How much charge puts ClNa²⁷⁺'s 2pπ level at −78.125?

An electron in ℝ³ has H = −½Δ − λ(17/r_A + 11/r_B) in atomic units, with A and B fixed 0.12 apart. 2pπ is the lowest level with axial angular momentum 1. We enclose the coupling λ at which its energy is −78.125.

Bounds are rounded outwards (lower ones down, upper ones up), and the denominator ⟨P·WP⟩ is rounded down. Gaps come from the printed bounds.

Put ξ = (r_A+r_B)/0.12, η = (r_B−r_A)/0.12 and ψ = (x+iy)e^(−0.75ξ)P(ξ,η), with AB along z. Times 2r_Ar_B, the equation becomes LP = λWP, with W = 3.36ξ + 0.72η ≥ 2.64 and
LP = −(ξ²−1)(P_ξξ − 1.5P_ξ) − 4ξ(P_ξ − 0.75P) − (1−η²)(P_ηη − 0.5625P) + 4ηP_η.
L is symmetric for the weight [(ξ²−1)(1−η²)]e^(−1.5ξ), under which ξ and η are independent, with ⟨ξ⟩ = 13/5, ⟨ξ²⟩ = 119/15, ⟨ξ³⟩ = 1277/45, ⟨ξ⁴⟩ = 5309/45, ⟨η²⟩ = 1/5, ⟨η⁴⟩ = 3/35, ⟨η⁶⟩ = 1/21 and ⟨η⁸⟩ = 1/33.

λ is the lowest eigenvalue of this problem, and Temple's bound needs a floor ρ under the second. The values of 1/λ are the eigenvalues of the attraction relative to −½Δ + 78.125. For one charge Z they are (2/25)Z times 1/2 (once), 1/3, 1/4, …, from hydrogen's levels at m = 1. By Weyl's inequality, the sum's second is at most A's second plus B's first. So 1/λ₂ ≤ (34/25)(1/3) + (22/25)(1/2), and ρ = 75/67 will do. Adding the two top ones already gives λ ≥ 25/28.

L acts as
L(1) = 0.5625 + 3ξ − 0.5625η²,
L(η) = 4.5625η + 3ξη − 0.5625η³,
L(ξ) = −1.5 − 3.4375ξ + 4.5ξ² − 0.5625ξη²,
L(η²) = −2 + 10.5625η² + 3ξη² − 0.5625η⁴,
so P = 37 + ξ + 7η + 3η² has LP = 13.3125 + 107.5625ξ + 31.9375η + 4.5ξ² + 21ξη + 10.875η² + 8.4375ξη² − 3.9375η³ − 1.6875η⁴ and WP = 124.32ξ + 26.64η + 3.36ξ² + 24.24ξη + 5.04η² + 10.08ξη² + 2.16η³.
Then ⟨P·LP⟩/⟨P·WP⟩ ≈ 13756.94/14622.12, the mean, is between 0.94083 and 0.94084, so λ ≤ 0.94084. The residual f = LP − 0.94WP is
13.3125 − 9.2983ξ + 6.8959η + 1.3416ξ² − 1.7856ξη + 6.1374η² − 1.0377ξη² − 5.9679η³ − 1.6875η⁴.
Averaged over η, f² is about 212.533 − 277.254ξ + 129.673ξ² − 25.5061ξ³ + 1.79989ξ⁴, and its exact coefficients give ⟨f²⟩ ≤ 8.96. The variance is at most ⟨f²/W⟩/⟨P·WP⟩, and W ≥ 2.64 puts that under 8.96/(2.64×14622.12) ≤ 0.000233. Temple's bound, mean − variance/(ρ − mean), is λ ≥ 0.94083 − 0.000233/(75/67 − 0.94084) ≥ 0.9395.

Goerisch's device recovers what W ≥ 2.64 wastes: for any polynomial w, ⟨f²/W⟩ ≤ 2⟨fw⟩ − ⟨Ww²⟩ + ⟨(f−Ww)²⟩/2.64. From 3.40 at w = 0, the best w of degrees (0,1) in ξ and η gives 3.32 (λ ≥ 0.93955), (1,2) gives 2.82 (λ ≥ 0.93974), (1,4) gives 2.72 (λ ≥ 0.93978), (2,6) gives 1.55 (λ ≥ 0.94023) and (4,8) gives 1.15 (λ ≥ 0.94038).

At w = 0, dropping any term but the 37 from 37 + ξ + 7η + 3η² leaves [0.919, 0.944] without 7η, [0.9340, 0.9415] without ξ and [0.9348, 0.9411] without 3η².

Lehmann's method maximizes Temple's bound over all P of given degrees in ξ and η, still with ρ = 75/67. The small w has the same degrees as P, and the large w, which the gap refers to, one more in ξ and two more in η. Each row raises whichever degree turns out to help more.
degrees | λ ≥ (small w) | λ ≥ (large w) | λ ≤ | gap/λ | time
(0,0) | 0.911 | 0.931 | 0.945 | 1.5% | 2 ms
(0,1) | 0.9305 | 0.9367 | 0.9417 | 0.53% | 3 ms
(1,1) | 0.9355 | 0.9388 | 0.9411 | 0.24% | 6 ms
(1,2) | 0.93989 | 0.94032 | 0.94082 | 0.053% | 10 ms
(2,2) | 0.94053 | 0.94064 | 0.94078 | 0.015% | 20 ms
(3,2) | 0.940665 | 0.940719 | 0.940767 | 0.0051% | 40 ms
(4,2) | 0.940698 | 0.940738 | 0.940766 | 0.0030% | 60 ms
(4,3) | 0.9407487 | 0.9407550 | 0.9407639 | 0.00095% | 0.1 s
(5,3) | 0.9407580 | 0.9407604 | 0.9407637 | 0.00035% | 0.2 s

By scaling, charges 17 and 11 at the distance 0.12λ have the energy (−78.125)/λ². By the virial theorem, distance times energy falls as they part, so ClNa²⁷⁺ at 0.12 has 2pπ below (−78.125)/0.940764 ≤ −83.04.